Two-electron density-matrix bounds for quartet NbH₂, (7e, 8o)

The model geometry, chosen for the quartet, is C2v, with these bond lengths in Å: each Nb–H 1.78. Angle: H1–Nb–H2 114°. H is the Coulomb Hamiltonian of 7 electrons in the 8 natural orbitals of a ⁴B₁ CASSCF/def2-SVP (core potential on Nb) solution, with 4 inner orbitals (2 a₁, 1 b₁, 1 b₂) kept full. This finite model is defined by its integrals in double precision, and its lower bounds say nothing about the continuum.

Orbitals (C2v labels; main atomic weights; outer means beyond the valence shells):
1 (a₁): σ(Nb–H); H 1s 69%, Nb 5s 15%
2 (b₂): σ(Nb–H); H 1s 69%, Nb 4d 28%
3 (a₁), 4 (b₁): Nb 4d
5 (a₁): on Nb; Nb 4d 68%, Nb 5s 29%
6 (a₁): σ*(Nb–H); Nb 5s 47%, H 1s 28%, non-valence 10%
7 (b₂): σ*(Nb–H); Nb 4d 49%, H 1s 28%, non-valence 23%
8 (a₂): outer H p

The determinant Φ with occupations |22111000⟩ and unpaired spins up lies at −57.4318 hartree. E is H's lowest quartet eigenvalue, in millihartree (mEh) from there, and −E will be called the correlation energy. How closely does each positivity condition bound E, and what does it forbid?

Energy bounds are rounded outwards (lower ones down, upper ones up). The gaps and percentages that follow come from the printed numbers, and are rounded down where marked ≥.

⟨H⟩ is linear in the one- and two-electron density matrices (the moments), so its minimum under conditions that every state obeys is a lower bound, here certified in interval arithmetic. The minimizing moments are called the optimum. With annihilators a, occupations n = a†a and their total N, ⟨B†B⟩ ≥ 0 for any linear combination B of monomials aa (D), a†a† (Q) or a†a (G). For aaa (T1) or a†aa (T2), the three-electron terms cancel in ⟨B†B + BB†⟩ ≥ 0. With S_z = S = 3/2, the sum rules are ⟨X(N↑ − 5)⟩ = ⟨X(N↓ − 2)⟩ = ⟨XS₊⟩ = 0 for X = 1 or a†a. They fix 10 ↑↑, 10 ↑↓ and 1 ↓↓ electron pairs, and 3, 18 and 15 hole pairs. The 840 distinct moments fill blocks of these sizes.
operators | A₁ | A₂ | B₁ | B₂
D, Q, ΔS_z = 0 | 22 | 12 | 12 | 18
D, Q, ΔS_z = ±1 | 7 | 6 | 6 | 9
G, ΔS_z = 0 | 44 | 24 | 24 | 36
G, ΔS_z = ±1 | 22 | 12 | 12 | 18
T1, ΔS_z = ±1/2 | 58 | 52 | 52 | 62
T1, ΔS_z = ±3/2 | 10 | 15 | 15 | 16
T2, ΔS_z = ±1/2 | 206 | 164 | 164 | 202
T2, ΔS_z = ±3/2 | 58 | 52 | 52 | 62

H couples Φ by V = 129 mEh to a function with occupations |11111110⟩ that lies Δ = 1363 above it, so those two alone reach about Δ/2 − √(V² + Δ²/4) = −12. Full CI (344 ⁴B₁ functions) gives a state Ψ with the leading weights |22111000⟩ 0.963, |11111110⟩ 0.014, |20111020⟩ 0.0051, |20111200⟩ 0.0042, |02111200⟩ 0.0039, |12111100⟩ 0.0036 and occupations 1.969, 1.963, 1.000, 1.000, 0.999, 0.035, 0.032, 0.002. Ψ proves E ≤ −38.3080 and is numerically exact, so a lower bound's gap to that is its own slack. Among cheaper upper bounds, CISD (81 functions) gives −37.57, CISDT (221 functions) gives −37.79 and CISDTQ (324 functions) gives −38.3080, with excitations counted by orbital occupations.

In the ladder, Pauli caps each spin orbital at one electron. An eigenvalue is the least value of a condition's mean square over B with coefficients of norm 1, and the last column has those below −10⁻⁵ of the next two conditions, at each optimum.
conditions | E ≥ | gap | gap over −E | seconds | eigenvalues
D | −2059 | 2020.692 | 5275% | 1.2 | Q −2.5, G −10
D+Pauli | −884 | 845.692 | 2208% | 0.8 | Q −1.0, G −2.9
DQ | −67.2 | 28.892 | 75% | 1.2 | G −0.14, T1 −0.057
DG | −40.146 | 1.838 | 4.8% | 1.6 | Q −0.0074, T1 −0.0079
DQG | −39.852 | 1.544 | 4.0% | 1.6 | T1 −0.0018, T2 −0.0030
DQG+T1 | −38.766 | 0.458 | 1.2% | 3.2 | T2 −0.00053
DQG+T2 | −38.3247 | 0.0167 | 0.044% | 17 | T1 −0.00001
DQG+T1+T2 | −38.3244 | 0.0164 | 0.043% | 17 | –

D alone lets orbital 2 [σ(Nb–H)] hold 3.43 electrons, and Pauli closes 58% of the D gap.

The D+Pauli optimum violates Q, for example on orbitals 3, 4 [Nb 4d]. For B = a†₃↑a†₄↑, B†B = (1−n₃↑)(1−n₄↑) = 1 − n₃↑ − n₄↑ + n₃↑n₄↑ has the rounded mean 0.000 in Ψ, but −0.921 in that optimum. In all, Q closes 97% of the D+Pauli gap. Imposing this inequality alone gives E ≥ −862, or 2.7% of the gain from Q. All of Q on these 2 orbitals gives E ≥ −862, or 2.7% of that gain.

The DQ optimum violates G, for example on orbitals 6, 7 [σ*(Nb–H)]. For B = a†₆↑a₇↓, B†B = (1−n₆↑)n₇↓ = n₇↓ − n₆↑n₇↓ has the mean 0.008 in Ψ, but −0.018 in that optimum. In all, G closes 95% of the DQ gap. Imposing this inequality alone gives E ≥ −66.1, or 4.0% of the gain from G. All of G on these 2 orbitals gives E ≥ −61.4, or 21% of that gain.

The DG optimum violates Q, for example on orbitals 1, 2 [σ(Nb–H)] and 6, 7 [σ*(Nb–H)]. Take B₁ = a†₇↑a†₇↓, B₂ = a†₆↑a†₆↓, B₃ = a†₂↑a†₂↓ and B₄ = a†₁↑a†₁↓.
rounded mean of | Ψ | DG
B₁†B₁ = (1−n₇↑)(1−n₇↓) = 1 − n₇↑ − n₇↓ + n₇↑n₇↓ | 0.9756 | 0.9761
B₂†B₂ = (1−n₆↑)(1−n₆↓) = 1 − n₆↑ − n₆↓ + n₆↑n₆↓ | 0.9734 | 0.9748
B₃†B₃ = (1−n₂↑)(1−n₂↓) = 1 − n₂↑ − n₂↓ + n₂↑n₂↓ | 0.0101 | 0.0104
B₄†B₄ = (1−n₁↑)(1−n₁↓) = 1 − n₁↑ − n₁↓ + n₁↑n₁↓ | 0.0064 | 0.0074
B₁†B₂ = a₇↓a₇↑a†₆↑a†₆↓ = a†₆↑a†₆↓a₇↓a₇↑ | 0.0074 | 0.0076
B₁†B₃ = a₇↓a₇↑a†₂↑a†₂↓ = a†₂↑a†₂↓a₇↓a₇↑ | −0.0713 | −0.0798
B₁†B₄ = a₇↓a₇↑a†₁↑a†₁↓ = a†₁↑a†₁↓a₇↓a₇↑ | −0.0437 | −0.0430
B₂†B₃ = a₆↓a₆↑a†₂↑a†₂↓ = a†₂↑a†₂↓a₆↓a₆↑ | −0.0646 | −0.0634
B₂†B₄ = a₆↓a₆↑a†₁↑a†₁↓ = a†₁↑a†₁↓a₆↓a₆↑ | −0.0625 | −0.0717
B₃†B₄ = a₂↓a₂↑a†₁↑a†₁↓ = a†₁↑a†₁↓a₂↓a₂↑ | 0.0076 | 0.0047
For B = B₁ + B₂ + 6B₃ + 6B₄, the last column gives ⟨B†B⟩ = 0.9761 + 0.9748 + 36×0.0104 + 36×0.0074 + 2×0.0076 − 12×0.0798 − 12×0.0430 − 12×0.0634 − 12×0.0717 + 72×0.0047 = −0.1495, against 0.1998 in Ψ. In all, Q closes 16% of the DG gap. Imposing this 4×4 block alone gives E ≥ −40.138, or 2.7% of the gain from Q. All of Q on these 4 orbitals gives E ≥ −40.098, or 16% of that gain.

The DQG optimum violates T1, for example on orbitals 2 [σ(Nb–H)] and 6, 7 [σ*(Nb–H)]. Take B₁ = a₆↓a₆↑a₂↑ and B₂ = a₇↓a₇↑a₂↑ (braces are anticommutators).
rounded mean of | Ψ | DQG
{B₁†, B₁} = n₂↑n₆↑n₆↓ + (1−n₂↑)(1−n₆↑)(1−n₆↓) = 1 − n₂↑ − n₆↑ − n₆↓ + n₂↑n₆↑ + n₂↑n₆↓ + n₆↑n₆↓ | 0.0104 | 0.0119
{B₂†, B₂} = n₂↑n₇↑n₇↓ + (1−n₂↑)(1−n₇↑)(1−n₇↓) | 0.0067 | 0.0035
{B₁†, B₂} = [n₂↑ + (1−n₂↑)]a†₆↑a†₆↓a₇↓a₇↑ = a†₆↑a†₆↓a₇↓a₇↑ | 0.0074 | 0.0071
In the last column the cross term's size exceeds the Cauchy–Schwarz limit √(0.0119×0.0035) = 0.0065. For B = B₁ − 2B₂, ⟨B†B + BB†⟩ = 0.0119 + 4×0.0035 − 4×0.0071 = −0.0025, against 0.0076 in Ψ. In all, T1 closes 70% of the DQG gap. Imposing this 2×2 block alone gives E ≥ −39.847, or 0.5% of the gain from T1. All of T1 on these 3 orbitals gives E ≥ −39.841, or 1.0% of that gain.

The DQG optimum violates T2, for example on orbitals 4 [Nb 4d] and 6 [σ*(Nb–H)]. For B = a†₆↑a₄↓a₄↑, {B†, B} = n₄↑n₄↓(1−n₆↑) + (1−n₄↑)(1−n₄↓)n₆↑ = n₆↑ + n₄↑n₄↓ − n₄↑n₆↑ − n₄↓n₆↑ has the mean 0.0001 in Ψ, but −0.0003 in that optimum. In all, T2 closes 99% of the DQG gap. Imposing this inequality alone gives E ≥ −39.850, or 0.1% of the gain from T2. All of T2 on these 2 orbitals gives E ≥ −39.850, or 0.1% of that gain.

The DQG+T1 optimum violates T2, for example on orbitals 4 [Nb 4d] and 8 [outer H p]. For B = a†₈↓a₈↑a₄↑, {B†, B} = n₄↑n₈↑(1−n₈↓) + (1−n₄↑)(1−n₈↑)n₈↓ = n₈↓ + n₄↑n₈↑ − n₄↑n₈↓ − n₈↑n₈↓ has the mean 0.00008 in Ψ, but −0.00016 in that optimum. In all, T2 closes 96% of the DQG+T1 gap. Imposing this inequality alone gives E ≥ −38.749, or 3.8% of the gain from T2. All of T2 on these 2 orbitals gives E ≥ −38.749, or 3.8% of that gain.

The optima's moments, here and above, are uncertified. In this selection, n with no arrow counts both spins, and S is an orbital's spin.
rounded mean of | Ψ | DQG+T1+T2 | DQG+T1 | DQG | DQ
n₁ | 1.969 | 1.969 | 1.968 | 1.967 | 1.953
n₂ | 1.963 | 1.963 | 1.962 | 1.961 | 1.950
n₃, n₄ | 1.000 | 1.000 | 1.000 | 1.000 | 0.997
n₅ | 0.999 | 0.999 | 1.000 | 1.000 | 1.003
n₆ | 0.035 | 0.035 | 0.036 | 0.035 | 0.046
n₇ | 0.032 | 0.032 | 0.032 | 0.034 | 0.044
n₈ | 0.002 | 0.002 | 0.002 | 0.003 | 0.010
a†₇↑a†₇↓a₂↓a₂↑ | −0.071 | −0.071 | −0.074 | −0.081 | −0.118
a†₆↑a†₆↓a₂↓a₂↑ | −0.065 | −0.065 | −0.063 | −0.058 | −0.075
a†₆↑a†₆↓a₁↓a₁↑ | −0.063 | −0.063 | −0.065 | −0.073 | −0.100
S₃·S₄ | 0.250 | 0.250 | 0.250 | 0.250 | 0.245
S₃·S₅ | 0.250 | 0.250 | 0.250 | 0.250 | 0.226

So −38.3244 ≤ E ≤ −38.3080. CISD provably holds at least 37.57/39.852 ≥ 94.2% of the correlation energy by DQG, and 37.57/38.3244 ≥ 98.0% by DQG+T1+T2.